Which solvable potential comes closest to a Navarro–Frenk–White halo?

In the continuum in three dimensions, H = −½∇² + V(r) (ħ = 1, unit mass), with V(r) = −50 ln(1 + r)/r. With n radial nodes, bound the levels (n = 0, ℓ = 1), (n = 1, ℓ = 0), (n = 1, ℓ = 1) and (n = 2, ℓ = 0) by pointwise comparison with solvable potentials. Errors, in brackets, are relative to the binding energy.

Bounds are rounded outwards (lower ones down, upper ones up). Errors and the gap come from the printed numbers.

Let U be V plus the centrifugal term. If U − W ≥ c everywhere, min–max puts each level above c plus W's level, and U − W ≤ c puts it below. Each c is proved in interval arithmetic, for rounded parameters. Only some of the forms tried are listed. On each side the last is the best, leaving aside any that barely improves on a simpler one. Errors are measured from the middle of the node count's interval.

For n = 0, ℓ = 1, U = −50 ln(1 + r)/r + 1/r², and a validated node count gives −32.684 < E < −32.683.
- The Coulomb form, W = ½[s(s − 1)/r² − b/r], has the level ½[−b²/(2n + 2s)²]. With s = 2 and b = 11.6: W = 1/r² − 5.8/r and U − W ≥ −29.62, tightest at r ≈ 0.69. Adding ½[−(11.6/4)²] ≈ −4.21 gives E ≥ −33.9 (3.7%).
- The Pöschl–Teller form, W = ½[α²s(s − 1)/sinh²(αr) − α²b(b + 1) sech²(αr)], has the level ½[−α²(b − s − 2n)²] if b > s + 2n. With α = 0.97, s = 1.83 and b = 5.06: W = 0.714566505/sinh²(0.97r) − 14.42569062 sech²(0.97r) and U − W ≥ −27.88, tightest at r ≈ 0.43 and 1.0. Adding ½[−(0.97·3.23)²] ≈ −4.908 gives E ≥ −32.79 (0.33%).
- From below, the search found no gain from moving s away from 2 in the Coulomb form.
- The oscillator form, W = ½[s(s − 1)/r² + b²r²], has the level ½[b(4n + 2s + 1)]. With s = 2 and b = 3.63: W = 1/r² + 6.58845r² and U − W ≤ −40.943, tightest at r ≈ 0.83. Adding ½[3.63·5] ≈ 9.075 gives E ≤ −31.86 (2.5%).
- Pöschl–Teller, with α = 0.44, s = 2 and b = 20.2: W = 0.1936/sinh²(0.44r) − 41.453632 sech²(0.44r) and U − W ≤ 0.042, tightest at r ≈ 0.81. Adding ½[−(0.44·18.2)²] ≈ −32.064 gives E ≤ −32.02 (2.0%).
- The trigonometric Rosen–Morse form, W = ½[s(s − 1)α²/sin²(αr) − bα cot(αr)], has the level ½[−b²/(2n + 2s)² + α²(n + s)²] inside a wall at π/α. With α = 1.1, s = 2.62 and b = 14.7: W = 2.567862/sin²(1.1r) − 8.085 cot(1.1r) and U − W ≤ −32.748, tightest at r ≈ 0.46. Adding ½[2.882² − (14.7/5.24)²] ≈ 0.218 gives E ≤ −32.53 (0.47%).
- From above, the search found no gain from moving s away from 2 in the oscillator form.
The gap is 0.80%. This is how far the two best curves lie from U:
r | 0.3 | 0.51 | 0.78 | 1.1 | 1.5
probability inside r | 2% | 15% | 50% | 84% | 98%
Pöschl–Teller, below | 0.330 | 0.029 | 0.060 | 0.007 | 0.434
trigonometric Rosen–Morse, above | 0.719 | 0.015 | 0.069 | 0.033 | 0.576

For n = 1, ℓ = 0, U = −50 ln(1 + r)/r, and a validated node count gives −30.388 < E < −30.387.
- Coulomb, with s = 1 and b = 11.6: W = −5.8/r and U − W ≥ −29.62, tightest at r ≈ 0.69. Adding ½[−(11.6/4)²] ≈ −4.21 gives E ≥ −33.9 (12%).
- Pöschl–Teller, with α = 1, s = 0.89 and b = 5.45: W = −0.04895/sinh²(r) − 17.57625 sech²(r) and U − W ≥ −27.494, tightest at r ≈ 0.19 and 1.3. Adding ½[−(1·2.56)²] ≈ −3.277 gives E ≥ −30.78 (1.3%).
- Oscillator, with s = 1 and b = 2.84: W = 4.0328r² and U − W ≤ −38.6, tightest at r ≈ 1.1. Adding ½[2.84·7] ≈ 9.94 gives E ≤ −28.6 (5.9%).
- Pöschl–Teller, with α = 0.37, s = 1 and b = 23.6: W = −39.739332 sech²(0.37r) and U − W ≤ 0.12, tightest at r ≈ 1.0 and ∞. Adding ½[−(0.37·20.6)²] ≈ −29.05 gives E ≤ −28.9 (4.9%).
- Trigonometric Rosen–Morse, with α = 1.2, s = 1.64 and b = 10.6: W = 0.755712/sin²(1.2r) − 6.36 cot(1.2r) and U − W ≤ −32.712, tightest at r ≈ 0.24 and 1.3. Adding ½[3.168² − (10.6/5.28)²] ≈ 3.003 gives E ≤ −29.70 (2.3%).

For n = 1, ℓ = 1, U = −50 ln(1 + r)/r + 1/r², and a validated node count gives −27.731 < E < −27.730.
- Coulomb, with s = 2 and b = 18.7: W = 1/r² − 9.35/r and U − W ≥ −25.32, tightest at r ≈ 0.98. Adding ½[−(18.7/6)²] ≈ −4.86 gives E ≥ −30.2 (8.9%).
- Pöschl–Teller, with α = 0.75, s = 1.77 and b = 7.27: W = 0.383315625/sinh²(0.75r) − 16.909565625 sech²(0.75r) and U − W ≥ −24.48, tightest at r ≈ 0.42 and 1.6. Adding ½[−(0.75·3.5)²] ≈ −3.445 gives E ≥ −27.93 (0.72%).
- Oscillator, with s = 2 and b = 2.3: W = 1/r² + 2.645r² and U − W ≤ −36.45, tightest at r ≈ 1.4. Adding ½[2.3·9] ≈ 10.35 gives E ≤ −26.1 (5.9%).
- Pöschl–Teller, with α = 0.31, s = 2 and b = 27.5: W = 0.0961/sinh²(0.31r) − 37.6591875 sech²(0.31r) and U − W ≤ 0.16, tightest at r ≈ 1.3. Adding ½[−(0.31·23.5)²] ≈ −26.54 gives E ≤ −26.3 (5.2%).
- Trigonometric Rosen–Morse, with α = 0.81, s = 2.82 and b = 19.3: W = 1.68368382/sin²(0.81r) − 7.8165 cot(0.81r) and U − W ≤ −29.078, tightest at r ≈ 0.44 and 1.7. Adding ½[3.0942² − (19.3/7.64)²] ≈ 1.596 gives E ≤ −27.48 (0.90%).

For n = 2, ℓ = 0, U = −50 ln(1 + r)/r, and a validated node count gives −26.118 < E < −26.117.
- Coulomb, with s = 1 and b = 18.7: W = −9.35/r and U − W ≥ −25.32, tightest at r ≈ 0.98. Adding ½[−(18.7/6)²] ≈ −4.86 gives E ≥ −30.2 (16%).
- Pöschl–Teller, with α = 0.79, s = 0.88 and b = 7.61: W = −0.03295248/sinh²(0.79r) − 20.446171305 sech²(0.79r) and U − W ≥ −24.342, tightest at r ≈ 0.19 and 1.8. Adding ½[−(0.79·2.73)²] ≈ −2.326 gives E ≥ −26.67 (2.1%).
- Oscillator, with s = 1 and b = 1.96: W = 1.9208r² and U − W ≤ −34.76, tightest at r ≈ 1.7. Adding ½[1.96·11] ≈ 10.78 gives E ≤ −23.9 (8.5%).
- Pöschl–Teller, with α = 0.27, s = 1 and b = 30.9: W = −35.9291295 sech²(0.27r) and U − W ≤ 0.12, tightest at r ≈ 1.6 and ∞. Adding ½[−(0.27·25.9)²] ≈ −24.45 gives E ≤ −24.3 (7.0%).
- Trigonometric Rosen–Morse, with α = 0.82, s = 1.99 and b = 16.1: W = 0.66234762/sin²(0.82r) − 6.601 cot(0.82r) and U − W ≤ −28.586, tightest at r ≈ 0.30 and 2.0. Adding ½[3.2718² − (16.1/7.98)²] ≈ 3.317 gives E ≤ −25.26 (3.3%).

By these comparisons, the step from (n = 0, ℓ = 1) up to (n = 1, ℓ = 0) is between 1.7 and 3.1, which proves their order.